Exactly solvable pieces for the spin-1/2 Heisenberg model on the stacked trellis lattice, J = (1, 1, 1, −2/3)

Spins 1/2 sit on the infinite stacked trellis lattice (identical layers directly above each other). Its 3D cell has two sites (A1, A2), and A1(1,0,0) is A1 shifted by (1,0,0) cells. Each cell's seven bonds form four symmetry classes:
class 1, J₁ = 1: A1–A1(1,0,0), A2–A2(1,0,0) (in a layer, making chains)
class 2, J₂ = 1: A1–A2, A1–A2(1,0,0) (in a layer, making chains)
class 3, J₃ = 1: A1–A2(0,1,0) (in a layer, making dimers)
class 4, J₄ = −2/3: A1–A1(0,0,1), A2–A2(0,0,1) (between layers, making chains)
H = Σ J Sᵢ·Sⱼ counts each bond once, with ħ = 1. Bound the ground-state energy per site, e.

Decimal bounds are rounded outwards (lower ones down, upper ones up). Gaps and percentages come from the printed numbers.

Let cₖ be the mean of ⟨S·S⟩ over class k. The classes have 1, 1, 1/2 and 1 bonds per site, so e = c₁ + c₂ + (1/2)c₃ − (2/3)c₄. An operator inequality on a small piece, averaged over its symmetry copies, constrains c₁, c₂, c₃ and c₄ in any state. Minimizing e under such constraints gives a lower bound. A piece's sites are numbered as listed, and a sum of spins shares its letter with its quantum number.

Single bonds allow −3/4 ≤ c₁, c₂, c₃, c₄ ≤ 1/4, so e ≥ −49/24, with the optimum c = (−3/4, −3/4, −3/4, 1/4).

Stars.
(a) On the five-arm star {A1, A2, A1(1,0,0), A1(−1,0,0), A2(1,0,0), A2(0,1,0)}, K = S₂+…+S₆ and T = S₁+K give S₁·K = (1/2)T(T+1) − (1/2)K(K+1) − 3/8, with minimum −7/4 at (K, T) = (5/2, 2) (next −5/4 at (3/2, 1), then −3/4 at (1/2, 0)). Its bonds 1–3, 1–4 (class 1), 1–2, 1–5 (class 2) and 1–6 (class 3) give 2c₁ + 2c₂ + c₃ ≥ −7/4, which the last optimum's −15/4 violates.
By c₄ ≤ 1/4 and (a), e = (2/3)(−c₄) + (1/2)(2c₁ + 2c₂ + c₃) ≥ −1/6 − 7/8 = −25/24, now at c = (−1/4, −1/4, −3/4, 1/4).

Simplices.
(b) On the triangle {A1, A2, A2(1,0,0)}, T = S₁+S₂+S₃ gives S₁·S₂ + S₁·S₃ + S₂·S₃ = (1/2)T(T+1) − 9/8, with minimum −3/4 at T = 1/2 (next 3/4 at 3/2). Its bonds 2–3 (class 1) and 1–2, 1–3 (class 2) give c₁ + 2c₂ ≥ −3/4, which the last optimum's −3/4 just meets.
They gain nothing, as c = (−1/4, −1/4, −3/4, 1/4) still satisfies the one inequality kept for these pieces.

Complete multipartite pieces.
(c) On the square {A1, A2, A1(−1,0,0), A2(1,0,0)} (opposite corners first), K = S₁+S₂, L = S₃+S₄ and T = K+L give K·L = (1/2)T(T+1) − (1/2)L(L+1) − (1/2)K(K+1), with minimum −2 at (K, L, T) = (1, 1, 0) (next −1 at (1, 1, 1)). Its bonds 1–3, 2–4 (class 1) and 1–4, 2–3 (class 2) give 2c₁ + 2c₂ ≥ −2, which the last optimum's −1 satisfies.
They gain nothing, as c = (−1/4, −1/4, −3/4, 1/4) still satisfies all 5 inequalities kept for these pieces. The others aren't listed here.

Pieces with weighted inner bonds.
(d) On the 5-site piece {A1, A1(1,0,0), A2(0,1,0), A2, A1(−1,0,0)}, K = S₄+S₅, L = S₂+S₃+K and T = S₁+L give 2S₁·L + S₄·S₅ = T(T+1) − L(L+1) + (1/2)K(K+1) − 3/2, with minimum −11/4 at (K, L, T) = (0, 1, 1/2) and (1, 2, 3/2) (next −7/4 at (1, 1, 1/2)). Its bonds 1–2, 1–5 (class 1), 1–4, 4–5 (class 2) and 1–3 (class 3), counted with their weights, give 4c₁ + 3c₂ + 2c₃ ≥ −11/4, which the last optimum's −13/4 violates.
(e) On the 6-site piece {A1, A2(0,1,0), A2, A1(−1,0,0), A1(1,0,0), A2(1,0,0)}, K = S₃+S₄, L = S₅+S₆, M = S₂+K+L and T = S₁+M give 2S₁·M + S₅·S₆ + S₃·S₄ = T(T+1) − M(M+1) + (1/2)L(L+1) + (1/2)K(K+1) − 9/4, with minimum −3 at (K, L, M, T) = (0, 0, 1/2, 0), (0, 1, 3/2, 1) and (1, 1, 5/2, 2) (next −2 at (0, 1, 1/2, 0) and (1, 1, 3/2, 1)), up to swapping like groups of sites. Its bonds 1–4, 1–5 (class 1), 1–3, 1–6, 3–4, 5–6 (class 2) and 1–2 (class 3), counted with their weights, give 4c₁ + 6c₂ + 2c₃ ≥ −3, which the last optimum's −4 violates.
By c₄ ≤ 1/4, (d) and (e), e = (2/3)(−c₄) + (1/6)(4c₁ + 3c₂ + 2c₃) + (1/12)(4c₁ + 6c₂ + 2c₃) ≥ −1/6 − 11/24 − 1/4 = −7/8, now at c = (−5/12, −1/12, −5/12, 1/4).

Trial states give upper bounds.
Point the spins in a plane, with A1 at 0°, A2 at 105°, and turn them by 150°, 75° and 0° per cell along the three axes. Then c₁ = (1/4)cos 150°, c₂ = (1/4)cos 105°, c₃ = (1/4)cos 180° and c₄ = (1/4)cos 0°, so e ≤ −0.5728.
Put A2 down and A1 up, reversing with each step along the first axis. Then 2 of 2, 1 of 2, 1 of 1 and 0 of 2 bonds are antiparallel, so c = (−1/4, 0, −1/4, 1/4) and e ≤ −13/24 < −0.5416.
On each antiparallel bond, with i up and j down, now apply exp(−2iθ SˣᵢSʸⱼ), and write s = sin θ, u = cos θ. These gates commute, and a partner of spin S shortens a site's mean spin by u^(2S). Summing 2S over a site's partners gives m = 4. With g = uᵐ⁻¹, a gated bond's ⟨S·S⟩ is multiplied by gᵢgⱼ + s(gᵢ + gⱼ), and any other's by u^(2S) for each partner that its ends don't share:
  c₁ = −(1/4)u⁶ − (1/2)su³
  c₂ = (1/8)u⁴ − (1/8)u⁶ − (1/4)su³
  c₃ = −(1/4)u⁶ − (1/2)su³
  c₄ = (1/4)u⁸
At s = 0.23, c ≈ (−0.31838, −0.04707, −0.31838, 0.20115) and e ≤ −0.6587.
Or isolate the square {A1, A2(1,1,0), A1(1,0,0), A2(0,1,0)}, repeated by (1,0,1), (1,0,−1) and (0,1,0). Rotation-averaged ground states make all other bonds vanish. On {A1, A2(1,1,0), A1(1,0,0), A2(0,1,0)}, the levels are those of (c). So e ≤ (−2)/4 = −1/2 = −0.5.

Each row keeps the pieces above it, except in the last column. Gaps run from the exact fractions above to the −0.6587 of the gated state, relative to its magnitude.
pieces added | inequalities kept for these pieces (the strongest for each left side) | e ≥ | gap | e ≥ from these and single bonds
single bonds | 8 | −2.0417 | 210% | −2.0417
stars | 36 | −1.0417 | 58% | −1.0417
simplices | 1 | −1.0417 | 58% | −1.2917
complete multipartite pieces | 5 | −1.0417 | 58% | −1.5417
pieces with weighted inner bonds | 58 | −0.8750 | 33% | −0.8750
The last column also rests on:
  for simplices, e = (1/2)c₁ + (1/2)c₃ + (2/3)(−c₄) + (1/2)(c₁ + 2c₂) ≥ −3/8 − 3/8 − 1/6 − 3/8 = −31/24
  for complete multipartite pieces, e = (1/2)c₃ + (2/3)(−c₄) + (1/2)(2c₁ + 2c₂) ≥ −3/8 − 1/6 − 1 = −37/24
Of the inequalities kept in all rows together, 95 aren't printed above, as no bound in the table needs them.

So −0.8750 ≤ e ≤ −0.6587. The gated state leaves slack 0.0489 in c₄ ≤ 1/4, 0.6985 in (d) and 0.8073 in (e). Multiplied by 2/3, 1/6 and 1/12, that is 15%, 54% and 31% of the gap of 0.2163. With e ≤ −0.6587, the inequalities above force c₂ ≥ −0.500; c₄ ≥ −0.075.

Varying J₂ alone also uses:
  2c₁ + c₃ ≥ −5/4, from equal weights on the three-arm star {A1, A1(1,0,0), A1(−1,0,0), A2(0,1,0)}
  c₁ + 4c₂ + 2c₃ ≥ −9/4, from weights 2 (1–2, 1–3, 1–4) and 1 (3–4) on the tailed triangle {A1, A2(0,1,0), A2, A2(1,0,0)}
The bound is then a broken line:
J₂ | optimal c | e ≥
0 to 3/2 | (−1/4, −1/12, −3/4, 1/4) | −19/24 − (1/12)J₂
3/2 to 2 | (0, −3/8, −3/8, 1/4) | −17/48 − (3/8)J₂